Closed walks for free fermions on an infinite decorated chain of three sites per cell

Each site has one fermion mode, and the number of particles is free. H is the sum of h over all shifts of the site numbers by multiples of 3. Enclose the ground-state energy per cell, e₀, for
  (a) h = (−c₁†c₂ + c₁†c₃ − c₁†c₅ − c₃†c₄ + c₃†c₅ − c₃†c₆ + h.c.)
  (b) h = (−c₁†c₂ − c₁†c₃ − 2c₁†c₅ + c₃†c₄ − 2c₃†c₅ − 2c₃†c₆ + h.c.)
  (c) h = (−2c₁†c₂ − 3c₁†c₃ − c₁†c₅ − 3c₃†c₄ − c₃†c₅ − 2c₃†c₆ + h.c.) + 2c₁†c₁ + c₂†c₂ + 2c₃†c₃

Bounds, including intermediate ones, are rounded outwards (lower ones down, upper ones up). Percentages come from the rounded numbers as printed.

(a) Let T be the one-particle matrix, with traces per cell. Filling its negative levels gives e₀ = (tr T − S)/2, with S = tr |T|. S is bounded through the traces of powers of T, which are sums over closed walks. Here tr T = 0. Applied to each site's unit vector, T, T² and T³ give the nonzero amplitudes (with × marking repeats)
  site 1: {−1 ×3, 1}, {−2, −1 ×2, 1 ×2, 4}, {−6 ×2, −4, −2 ×2, −1 ×2, 1 ×4, 2 ×2, 8}
  site 2: {−1 ×2, 1}, {−2, −1, 1 ×3, 3}, {−6, −4, −1 ×3, 1, 2, 7}
  site 3: {−1 ×3, 1 ×2}, {−2 ×2, −1 ×3, 1 ×3, 5}, {−9 ×2, −6, −1 ×3, 1, 2 ×4, 4, 7, 8}
Their squared norms add up to tr T² = 4 + 3 + 5 = 12, tr T⁴ = 24 + 17 + 39 = 80 and tr T⁶ = 174 + 109 + 347 = 630. By Hölder's inequality, √((tr T²)³/tr T⁴) ≤ S ≤ √(n tr T²) for n sites. That is √(12³/80) ≤ S ≤ √(3·12), or 4.6475 ≤ S ≤ 6.

By the rows' sums of absolute values, every level has a size x between 0 and 5. Sum over the levels a polynomial that is nonnegative there, and whose only odd power is x:
  (x − 2)²(5 − x)(x + 9) = −x⁴ + 57x² − 196x + 180, so S ≤ (−80 + 57·12 + 180·3)/196 = 286/49 ≤ 5.8368
  (x² − 4x + 3)²(x² + 8x + 19) = x⁶ − 23x⁴ + 235x² − 384x + 171, so S ≤ (630 − 23·80 + 235·12 + 171·3)/384 = 2123/384 ≤ 5.5287
  x(2x − 5)²(5 − x)(8x² + 80x + 225) = −32x⁶ + 1300x⁴ − 18125x² + 28125x, so S ≥ (32·630 − 1300·80 + 18125·12)/28125 ≥ 4.7523
Finally, e₀ = −S/2.

Hence −2.7644 ≤ e₀ ≤ −2.3761, a gap of 16% of the upper bound's depth below the spectrum's mean (at 0). A grid of wavevectors gives −2.579 (uncertified).

(b) Here tr T = 0. Applied to each site's unit vector, T, T² and T³ give the nonzero amplitudes
  site 1: {−2, −1 ×2, 1}, {−2 ×2, 1 ×2, 2 ×3, 4, 7}, {−22, −19, −17, −7, −6, −5, −4, −2 ×2, 2 ×2, 3, 4, 10}
  site 2: {−2 ×2, −1}, {−2, 1, 2 ×4, 5, 9}, {−36, −19, −17, −10, −6 ×3, −4 ×4, 3}
  site 3: {−2 ×3, −1, 1}, {−2, −1 ×2, 1, 2 ×3, 4 ×3, 5, 14}, {−46 ×2, −36, −22, −10, −8 ×2, −7, −5, −4 ×4, 4 ×4, 10}
So tr T² = 7 + 9 + 14 = 30, tr T⁴ = 87 + 127 + 288 = 502 and tr T⁶ = 1401 + 2227 + 6542 = 10170. By Hölder's inequality, √(30³/502) ≤ S ≤ √(3·30), or 7.3338 ≤ S ≤ 9.4869.

Now x ≤ 8:
  (x − 3)²(8 − x)(x + 14) = −x⁴ + 139x² − 726x + 1008, so S ≤ (−502 + 139·30 + 1008·3)/726 = 3346/363 ≤ 9.2177
  (x² − 7x + 11)²(x² + 14x + 60) = x⁶ − 65x⁴ + 2225x² − 7546x + 7260, so S ≤ (10170 − 65·502 + 2225·30 + 7260·3)/7546 ≤ 8.7557
  x(x − 4)²(8 − x)(x² + 16x + 72) = −x⁶ + 104x⁴ − 3712x² + 9216x, so S ≥ (10170 − 104·502 + 3712·30)/9216 ≥ 7.5219
Finally, e₀ = −S/2.

Hence −4.3779 ≤ e₀ ≤ −3.7609, a gap of 16% of the upper bound's depth below the spectrum's mean (at 0). A grid of wavevectors gives −4.230.

(c) Here tr T = 5. Applied to each site's unit vector, T, T² and T³ give the nonzero amplitudes
  site 1: {−3 ×2, −2, −1, 2}, {−5, −4, −3, 6 ×2, 11 ×2, 27}, {−128, −121, −64, −44, −28, −18 ×2, −17, −13, −12 ×2, −11, 19 ×2, 87}
  site 2: {−2, −1 ×2, 1}, {−3, 2 ×2, 5, 6, 7, 8}, {−64, −44, −28, −17, −16, −12, −10, −4, −3 ×2, 7, 11}
  site 3: {−3 ×2, −2 ×2, −1, 2}, {−5, −4, 1 ×2, 4 ×2, 5, 6 ×3, 8, 31}, {−128, −121, −79 ×2, −16, −13, −12 ×5, −11, −10, −8 ×2, −4, 11, 79}
So tr T² = 27 + 7 + 31 = 65, tr T⁴ = 1093 + 191 + 1233 = 2517 and tr T⁶ = 47647 + 7809 + 51379 = 106835. By Hölder's inequality, √(65³/2517) ≤ S ≤ √(3·65), or 10.4454 ≤ S ≤ 13.9643.

Now x ≤ 13:
  (2x − 9)²(13 − x)(x + 22) = −4x⁴ + 1387x² − 11025x + 23166, so S ≤ (−4·2517 + 1387·65 + 23166·3)/11025 ≤ 13.5679
  (x² − 9x + 15)²(x² + 18x + 96) = x⁶ − 117x⁴ + 6021x² − 21870x + 21600, so S ≤ (106835 − 117·2517 + 6021·65 + 21600·3)/21870 ≤ 12.2776
Finally, e₀ = (5 − S)/2.

Hence −3.6388 ≤ e₀ ≤ −2.7227, a gap of 18% of the upper bound's depth below the spectrum's mean (at 5/2). A grid of wavevectors gives −3.466.